Two electrons on a sphere, between two solvable couplings

Two electrons on the surface of a sphere in ℝ³ have H = −½(∇₁² + ∇₂²) + V, with V = 5/r along the chord r, for unit radius. For a radius of 5 bohr the energy is E/25 hartree. E is the lowest level of symmetry ¹S, whose states are functions of r alone.

Bounds are rounded outwards (lower ones down, upper ones up), and λ's fraction of the way between the solvable couplings is rounded down. Relative errors come from the printed numbers.

Write the state as f(r) times the free state with orbital momenta 0 and 0. On f, H = K + V, and means ⟨…⟩ have the weight r on [0, 2]. Here Krᵏ = ¼k(k + 2) rᵏ − k² rᵏ⁻². With V = λ/r and ε = E, f = Σcₖrᵏ needs k²cₖ = λcₖ₋₁ + [¼(k − 2)k − ε]cₖ₋₂, with c₀ = 1.

To end at degree 2 the series needs ε = 2, and then c₁ = λ, c₂ = −1/2 + (1/4)λ² and c₃ = −(7/36)λ + (1/36)λ³. The largest zero of c₃, λ² = 7, λ ≈ 2.64575, gives the nodeless ground state f ≈ 1 + 2.646r + 1.250r².

To end at degree 3 the series needs ε = 15/4, and then c₁ = λ, c₂ = −15/16 + (1/4)λ², c₃ = −(7/16)λ + (1/36)λ³ and c₄ = 105/1024 − (7/128)λ² + (1/576)λ⁴. The largest zero of c₄, λ² = 63/4 + √189, λ ≈ 5.43118, gives likewise f ≈ 1 + 5.431r + 6.437r² + 2.074r³.

ε(λ) is concave, being a minimum of linear functions, and λ = 5 lies at least 0.84520 of the way from 2.64575 to 5.43118, so ε ≥ 2 + 0.84520 × 7/4 ≥ 3.4791. The two exact states, used as trial states, give the tangents 2 + 2.35425 × 0.65754 ≤ 3.54802 and 15/4 − 0.43118 × 0.60818 ≤ 3.48777, whose slopes are their means of 1/r.

At λ = 5 itself, take ε = 3.409, the best from a scan, and stop at degree 3, working with exact coefficients and rounding only for display:
f ≈ 1 + 5r + 5.39775r² + 1.5215r³
(K + V − 3.409)f ≈ 0.002209r² + 0.5188r³.
Both are positive, so Barta gives ε ≥ 3.409.

⟨Krᵏ⟩ = 0 and ⟨r⟩ = 4/3 give ⟨r²⟩ = 2, ⟨r³⟩ = 16/5, ⟨r⁴⟩ = 16/3, ⟨r⁵⟩ = 64/7 and ⟨r⁶⟩ = 16. So Barta's unrounded f has ⟨f²⟩ ≈ 692.15, mean 3.409 + 0.0778249 and variance 0.000196. The series ends at degree 4 with one change of sign at λ ≈ 3.738, where the second level is therefore at least 6, and it rises with λ, so Temple subtracts 0.000196/(6 − 3.4868249).

Against the estimate ε ≈ 3.48677066 from 14 powers:
method | ε | relative error
chord | ≥ 3.4791 | 0.22%
series of degree 3 | ≥ 3.409 | 2.2%
Temple | ≥ 3.486746 | 0.00071%
better tangent | ≤ 3.48777 | 0.029%
mean of Barta's f | ≤ 3.486825 | 0.0016%
Hence 3.486746 ≤ E ≤ 3.486825.